From density inequalities to an energy bound: W⁷⁺

The tungsten ion W⁷⁺ has 67 electrons and a fixed nucleus, with H = Σᵢ(−½∇ᵢ² − 74/rᵢ) + W (continuum, nonrelativistic, atomic units), where W sums 1/rᵢⱼ over 2211 pairs. A state with density ρ has kinetic energy T ≥ K∫ρ^(5/3) with K = 2.235 (Lieb–Thirring, with Frank, Hundertmark, Jex and Nam's constant), and ⟨W⟩ ≥ D(ρ) − C∫ρ^(4/3) with C = 1.68 (Lieb–Oxford), where D is the Hartree energy. Use them to bound W⁷⁺'s lowest energy E.

Bounds are rounded outwards (lower ones down, upper ones up). Gaps and percentages come from the printed numbers.

The Hartree–Fock determinant [Kr] 4d¹⁰ 4f¹⁴ 5s² 5p⁵ ²P° gives E ≤ −15275. It has T = 15276 against K∫ρ^(5/3) = 11323, and a repulsion 300 below its Hartree energy against the allowance C∫ρ^(4/3) = 656 (ρ spherically averaged). So Lieb–Thirring gives away 3953, or 26% of T, and Lieb–Oxford 356.

Without W, Lieb–Thirring gives E ≥ −1.471 × 74² × 67^(1/3) ≥ −32717, where the exact shells give −74²(2/2 + 8/8 + 18/18 + 32/32 + 7/50) ≥ −22671. To keep W, use D(ρ) ≥ ∫Vρ − D(σ), which drops D(ρ − σ) ≥ 0. Here σ is a sum of Gaussians of charges q and radii a, with the potential V = Σq erf(r/a)/r. Then E ≥ 67μ − D(σ) + ∫min[Kρ^(5/3) − Cρ^(4/3) − (74/r − V + μ)ρ], minimized over ρ at each point. With (q, a) = (1.5, 0.01), (9, 0.048), (24.8, 0.16), (30.9, 0.47) and μ = −6.2, E ≥ −23555. That is still 884 below the bare shells.

Instead, apply Lieb–Thirring only to a share ε of T, just to tame the concave term, and keep the rest exact. As f(ρ) = εKρ^(5/3) − Cρ^(4/3) ≥ −C²ρ/(4εK), that costs about εT + 67C²/(4εK) = 15276ε + 21.2/ε, which suggests ε ≈ 0.037. The full bound is best at ε = 0.036, which leaves 67 electrons in h = −0.482∇² − 74/r + V − C²/(0.144K), a shift of about 8.77. Then (q, a) = (1.2, 0.011), (5.3, 0.046), (15.9, 0.13), (30.9, 0.39), (13.7, 0.91) gives D(σ) ≤ 5923.49 (the unrounded sum of self-energies near 52.2, 244, 776, 977, 82.3 and cross terms near 152, 165, 107, 20.4, 690, 471, 89.9, 1349, 267, 482) and, per electron, the lower bounds 1s² −2416.24, 2s² −403.82, 2p⁶ −386.72, 3s² −100.84, 3p⁶ −93.06, 3d¹⁰ −78.60, 4s² −29.36, 4p⁶ −26.18, 4d¹⁰ −20.43, 5s² −14.04, 5p⁶ −13.09, 4f¹³ −13.06, so E ≥ −10202.98 − 5923.49 ≥ −16127.

A better line under f is a tangent to its convex envelope g, taken at the local value of σ: f(ρ) ≥ g(σ) + g′(σ)(ρ − σ). For ε = 0.053, g = f above ρ = (C/(2εK))³ = 357, where the determinant has about 18 electrons. Now h = −0.4735∇² − 74/r + V + g′(σ), with (q, a) = (0.17, 0.0061), (1.2, 0.014), (5.3, 0.049), (15.8, 0.13), (31.7, 0.39), (12.8, 0.9). The tables give its terms at a few radii (adding V's parts as rounded), and then its filled levels beside the unscreened ones.

r | σ | V | g′(σ)
0.01 | 65400 | 17 + 83 + 120 + 137 + 92 + 16 = 465 | 230
0.03 | 7680 | 6 + 40 + 108 + 135 + 92 + 16 = 397 | 32.7
0.1 | 933 | 2 + 12 + 53 + 114 + 90 + 16 = 287 | −3.04
0.3 | 62.2 | 0.6 + 4.0 + 17.7 + 52.6 + 76.4 + 15.5 = 166.8 | −5.96
1 | 1.05 | 0.2 + 1.2 + 5.3 + 15.8 + 31.7 + 11.3 = 65.5 | −5.96
3 | under 0.001 | 0.06 + 0.40 + 1.77 + 5.27 + 10.57 + 4.27 = 22.34 | −5.96

subshell | electrons | −74²/(1.894n²) | determinant's orbital energy | level ≥
1s | 2 | −2891 | −2366 | −2317.47
2s | 2 | −723 | −397 | −391.04
2p | 6 | −723 | −380 | −376.39
3s | 2 | −321 | −95.5 | −96.44
3p | 6 | −321 | −87.6 | −89.48
3d | 10 | −321 | −73.2 | −76.20
4s | 2 | −181 | −23.2 | −25.98
4p | 6 | −181 | −19.8 | −23.00
4d | 10 | −181 | −13.7 | −17.48
5s | 2 | −116 | −6.21 | −11.14
5p | 6 | −116 | −5.10 | −10.24
4f | 13 | −181 | −5.75 | −10.20

With D(σ) ≤ 5989.12 (the unrounded sum of self-energies near 1.89, 41.0, 229, 766, 1028, 72.6 and cross terms near 15.1, 20.6, 23.3, 15.6, 2.73, 141, 164, 110, 19.3, 680, 482, 84.9, 1375, 251, 467) and ∫[σg′(σ) − g(σ)] ≤ 226.53, E ≥ −9748.20 − 5989.12 − 226.53 ≥ −15964. Other shares, with σ refitted, give:

ε | constant shift: E ≥ | tangent: E ≥ | gain
0.01 | −17246 | −17245 | 1
0.03 | −16148 | −16073 | 75
0.1 | −16856 | −16081 | 775
0.2 | −18830 | −16508 | 2322

Evaluating each step in the determinant splits the gap (uncertified):

step | constant, ε = 0.036 | tangent, ε = 0.053
Lieb–Oxford | 356 | 356
Lieb–Thirring on εT | 142 | 210
replacing f by a line | 339 | 113
D(ρ − σ) | 2 | 1
the rest (orbital relaxation, mesh and rounding) | 13 | 9

The pointwise, constant and tangent bounds miss the determinant by 54%, 5.6% and 4.5% of its energy. In the last, Lieb–Oxford causes 52% of the gap. The bound −15964 closes 91% of the bare shells' gap. Onsager's smearing, which needs no share of T, gives the best bound, E ≥ −15565. The pointwise, constant and tangent bounds took 0.4, 1 and 6 seconds, but the constant one started from the σ of Onsager's bound, which took 5.